Bounds on the spin states of a linear σ bridge between a t₂g¹ ion with an empty e_g orbital and an e_g² ion

The cluster has seven orbitals and five electrons, with model parameters in eV:
- ion A: orbitals xz, yz, xy and z² at ε = −0.6, with z² raised by 1.5; U = 5, J = 0.8
- ligand L: orbital z at ε = 0; no interaction
- ion B: orbitals z² and x²−y² at ε = −5.4; U = 5, J = 0.8
Each atom has Σ εᵢnᵢ + U Σ nᵢ↑nᵢ↓, plus Kanamori's (U − 5J/2)nᵢnⱼ − 2J Sᵢ·Sⱼ + J(c†ᵢ↑c†ᵢ↓cⱼ↓cⱼ↑ + h.c.) for each pair of its orbitals. The hopping −t Σσ (c†ᵢσ cⱼσ + h.c.) has t = 0.6 for A(z²)–L(z) and B(z²)–L(z).

E(S) is this finite model's lowest energy with total spin S, measured from −8.8 eV, the rounded minimum without hopping. Which spin is lowest, and how much of the Hilbert space does a proof need?

Bounds are rounded outwards (lower ones down, upper ones up, after a tiny safety margin that can shift even round values). Differences and percentages come from the printed numbers, and those marked ≤ are rounded up.

Write n(s) for an atom with n electrons and spin s. The atomic multiplets used below are
- A: 1(1/2) at −0.6; 2(1) at 2.9; 2(0) at 4.5; 3(1/2) at 9.522 and 12.678
- L: 0 for any filling
- B: 1(1/2) at −5.4; 2(1) at −8.2; 2(0) at −6.6; 3(1/2) at −5.2

Sort the states of spin S into classes by the multiplet on each atom. If a state's parts have lengths xₖ, then ⟨H⟩ ≥ Σ fₖxₖ² − 2Σ τₖₗxₖxₗ, where fₖ is class k's atomic energy and τₖₗ, for l < k, is the norm of the hopping between two classes. So this comparison matrix's lowest eigenvalue bounds E(S) from below. H also conserves the parity of the electron count in each of {A(z²), L(z), B(z²)}, A(xz), A(yz), A(xy) and B(x²−y²), so each parity sector can have its own matrix, and E(S) is at least the least of their bounds. Numerically a lowest state lies in (odd, even, even, odd, odd) for S = 1/2 and 3/2. There the matrix has 24 classes for S = 1/2 and 15 classes for S = 3/2, of which the table lists the main ones.

class | A L B | f | τ to earlier rows, S = 1/2 | τ to earlier rows, S = 3/2 | x² at the bound, S = 3/2 | true weight
1 | 1(1/2) 2(0) 2(1) | 0 | – | – | 0.919 | 0.923
2 | 1(1/2) 2(0) 2(0) | 1.6 | – | no such state | – | –
3 | 1(1/2) 1(1/2) 3(1/2) | 3 | 0.600 to 1, 0.600 to 2 | 0.600 to 1 | 0.033 | 0.032
4 | 2(1) 1(1/2) 2(1) | 3.5 | 0.735 to 1 | 0.735 to 1 | 0.040 | 0.038
5 | 2(0) 1(1/2) 2(1) | 5.1 | 0.424 to 1 | 0.424 to 1 | 0.006 | 0.006
6 | 2(1) 1(1/2) 2(0) | 5.1 | 0.735 to 2 | – | 0.00002 | 0.00001
7 | 2(1) 2(0) 1(1/2) | 6.3 | 0.735 to 4, 0.424 to 6 | 0.735 to 4, 0.424 to 6 | 0.0005 | 0.0002
8 | 2(1) 0(0) 3(1/2) | 6.5 | 0.600 to 3, 0.735 to 4, 0.424 to 6 | 0.600 to 3, 0.735 to 4, 0.424 to 6 | 0.001 | 0.0009
9 | 2(0) 1(1/2) 2(0) | 6.7 | 0.424 to 2 | no such state | – | –
10 | 2(0) 2(0) 1(1/2) | 7.9 | 0.735 to 5, 0.424 to 9 | no such state | – | –
11 | 2(0) 0(0) 3(1/2) | 8.1 | 0.600 to 3, 0.735 to 5, 0.424 to 9 | no such state | – | –
12 | 3(1/2) 0(0) 2(1) | 10.122 | 0.286 to 4, 0.165 to 5 | 0.286 to 4, 0.165 to 5 | 0.00005 | 0.00004
13 | 3(1/2) 0(0) 2(1) | 13.278 | 0.677 to 4, 0.391 to 5 | 0.677 to 4, 0.391 to 5 | 0.0001 | 0.0001
14 | 3(1/2) 1(1/2) 1(1/2) | 16.078 | 0.553 to 7, 0.553 to 10, 0.600 to 13 | 0.553 to 7, 0.600 to 13 | <10⁻⁵ | <10⁻⁵
the rest | … | … | … | … | <0.0001 | <0.0001

With their entries unrounded, the whole matrices' lowest eigenvalues are at least −0.3120 and −0.3004. Next, keep all states below a cut in f. Alone they give an upper bound. Keeping their coupling to the rest, whose own block is replaced by floors from its comparison matrix, gives a lower bound. For S = 3/2 the cuts keep 3, 10, 60, 98 and 163 of 224 states. The last row is a verified diagonalization, and the others took 1.5 s in all.

method | E(1/2) | E(3/2)
classes by charge alone | ≥ −0.5788 | ≥ −0.4647
classes by multiplet | ≥ −0.3200 | ≥ −0.3005
classes by multiplet and parity | ≥ −0.3120 | ≥ −0.3004
cut at 1 eV | [−0.312, 0.001] | [−0.301, 0.001]
cut at 3 eV | [−0.312, 0.001] | [−0.301, 0.001]
cut at 6 eV | [−0.2968, −0.2856] | [−0.2988, −0.2856]
cut at 10 eV | [−0.2935, −0.2905] | [−0.2955, −0.2930]
cut at 16 eV | [−0.2929, −0.2928] | [−0.2955, −0.2953]
all states | [−0.29288, −0.29287] | [−0.29541, −0.29540]

For S = 3/2 the multiplet bound in the sector shown misses the last row's upper end by 0.005 eV, or 1.7% of |E(3/2)|, which measures the gain from hopping. Making the true state's couplings between classes all negative changes nothing, so the slack comes from its parts not attaining the norms and floors. The ground state is a quartet, as the same diagonalization puts the spins not shown at or above 1.941 eV, and the doublet is 2.52 to 2.54 meV higher. Given its upper bound, the rows down to the cut at 10 eV already exclude the other spin shown. Comparing the bounds by multiplet and parity with each other would wrongly favour S = 1/2.

With every hopping scaled, the bound by multiplet and parity and a numerical eigenvector give these brackets.

factor | E(1/2) | E(3/2) | width/|E(3/2)|
0.25 | [−0.01937, −0.01927] | [−0.01931, −0.01928] | ≤0.16%
0.5 | [−0.0776, −0.0762] | [−0.07679, −0.07642] | 0.48%
1.5 | [−0.703, −0.623] | [−0.654, −0.633] | 3.3%
2 | [−1.234, −1.040] | [−1.115, −1.065] | 4.7%